A ferromagnet with one antiferromagnetic bond on a graph of six sites and eight bonds

For spins ½, Dᵢⱼ = 1/4 − Sᵢ·Sⱼ projects a pair on its singlet. Up to which K is the polarized state, of energy 0, a ground state?
  (a) H = D₁₂ + 4D₁₃ + 4D₂₄ + 4D₃₅ + D₃₆ + D₄₅ + 4D₄₆ − K·D₃₄
  (b) H = D₁₂ + 2D₂₄ + D₃₄ + 3D₃₅ + D₃₆ + D₄₅ + 3D₄₆ − K·D₁₃
  (c) H = 4D₁₂ + 3D₁₃ + 3D₂₄ + D₃₅ + D₃₆ + D₄₅ + D₄₆ − K·D₃₄
  (d) H = D₁₂ + 4D₁₃ + 4D₂₄ + 4D₃₄ + 2D₃₅ + 2D₃₆ + D₄₅ − K·D₄₆

Bounds are rounded outwards (lower ones down, upper ones up).

(a) By the octopus inequality of Caputo, Liggett and Richthammer, a star of positive couplings obeys Σᵢ JᵢDₖᵢ ≥ Σ JᵢJⱼDᵢⱼ/ΣJ, summed over the pairs of its ends, just as a star of conductances equals a mesh. Remove sites 1, 2, 5 and 6 in turn:
  D₁₂ + 4D₁₃ ≥ (4/5)D₂₃
  (4/5)D₂₃ + 4D₂₄ ≥ (2/3)D₃₄
  4D₃₅ + D₄₅ ≥ (4/5)D₃₄, making (22/15)D₃₄
  D₃₆ + 4D₄₆ ≥ (4/5)D₃₄, making (34/15)D₃₄
So H ≥ (34/15 − K)D₃₄, whatever the number of flipped spins.

One flipped spin with amplitudes cᵢ has 2⟨ψ|Dᵢⱼ|ψ⟩ = (cᵢ − cⱼ)². Take the network's voltages, in reverse order: c₃ = 30, c₄ = 0,
  c₆ = (c₃ + 4c₄)/5 = 6
  c₅ = (4c₃ + c₄)/5 = 24
  c₂ = (5c₄ + c₃)/6 = 5
  c₁ = (c₂ + 4c₃)/5 = 25
Then 2⟨ψ|H|ψ⟩ = 20² + 4·5² + 4·5² + 4·6² + 24² + 24² + 4·6² − 30²K = 2040 − 900K. The threshold is exactly K = 34/15 ≈ 2.2667.

Subtracting the mean of c leaves this unchanged, and makes the squared norm 2162 − 90²/6 = 812. At K = 3, then, the ground-state energy is at least 34/15 − 3 = −11/15 ≥ −0.7334 and at most (2040 − 2700)/(2·812) = −165/406 ≤ −0.4064. Numerically (uncertified) it is −0.433.

(b) Remove sites 2, 5, 6 and 4 in turn:
  D₁₂ + 2D₂₄ ≥ (2/3)D₁₄
  3D₃₅ + D₄₅ ≥ (3/4)D₃₄, making (7/4)D₃₄
  D₃₆ + 3D₄₆ ≥ (3/4)D₃₄, making (5/2)D₃₄
  (2/3)D₁₄ + (5/2)D₃₄ ≥ (10/19)D₁₃
So H ≥ (10/19 − K)D₁₃.

The voltages are c₁ = 19, c₃ = 0,
  c₄ = (15c₃ + 4c₁)/19 = 4
  c₆ = (c₃ + 3c₄)/4 = 3
  c₅ = (3c₃ + c₄)/4 = 1
  c₂ = (c₁ + 2c₄)/3 = 9
Then 2⟨ψ|H|ψ⟩ = 10² + 2·5² + 4² + 3·1² + 3² + 3² + 3·1² − 19²K = 190 − 361K. The threshold is exactly K = 10/19 ≈ 0.5263.

The squared norm becomes 468 − 36²/6 = 252. At K = 1, then, the ground-state energy is at least 10/19 − 1 = −9/19 ≥ −0.4737 and at most (190 − 361)/(2·252) = −19/56 ≤ −0.3392. Numerically it is −0.352.

(c) Remove sites 1, 2, 5 and 6 in turn:
  4D₁₂ + 3D₁₃ ≥ (12/7)D₂₃
  (12/7)D₂₃ + 3D₂₄ ≥ (12/11)D₃₄
  D₃₅ + D₄₅ ≥ (1/2)D₃₄, making (35/22)D₃₄
  D₃₆ + D₄₆ ≥ (1/2)D₃₄, making (23/11)D₃₄
So H ≥ (23/11 − K)D₃₄.

The voltages are c₃ = 22, c₄ = 0,
  c₆ = (c₃ + c₄)/2 = 11
  c₅ = (c₃ + c₄)/2 = 11
  c₂ = (7c₄ + 4c₃)/11 = 8
  c₁ = (4c₂ + 3c₃)/7 = 14
Then 2⟨ψ|H|ψ⟩ = 4·6² + 3·8² + 3·8² + 11² + 11² + 11² + 11² − 22²K = 1012 − 484K. The threshold is exactly K = 23/11 ≈ 2.0909.

The squared norm becomes 986 − 66²/6 = 260. At K = 3, then, the ground-state energy is at least 23/11 − 3 = −10/11 ≥ −0.9091 and at most (1012 − 1452)/(2·260) = −11/13 ≤ −0.8461. Numerically it is −0.854.

(d) Remove sites 1, 2, 5 and 3 in turn:
  D₁₂ + 4D₁₃ ≥ (4/5)D₂₃
  (4/5)D₂₃ + 4D₂₄ ≥ (2/3)D₃₄, making (14/3)D₃₄
  2D₃₅ + D₄₅ ≥ (2/3)D₃₄, making (16/3)D₃₄
  (16/3)D₃₄ + 2D₃₆ ≥ (16/11)D₄₆
So H ≥ (16/11 − K)D₄₆.

The voltages are c₄ = 22, c₆ = 0,
  c₃ = (8c₄ + 3c₆)/11 = 16
  c₅ = (2c₃ + c₄)/3 = 18
  c₂ = (5c₄ + c₃)/6 = 21
  c₁ = (c₂ + 4c₃)/5 = 17
Then 2⟨ψ|H|ψ⟩ = 4² + 4·1² + 4·1² + 4·6² + 2·2² + 2·16² + 4² − 22²K = 704 − 484K. The threshold is exactly K = 16/11 ≈ 1.4545.

The squared norm becomes 1794 − 94²/6 = 964/3. At K = 2, then, the ground-state energy is at least 16/11 − 2 = −6/11 ≥ −0.5455 and at most (704 − 968)/(2·(964/3)) = −99/241 ≤ −0.4107. Numerically it is −0.421.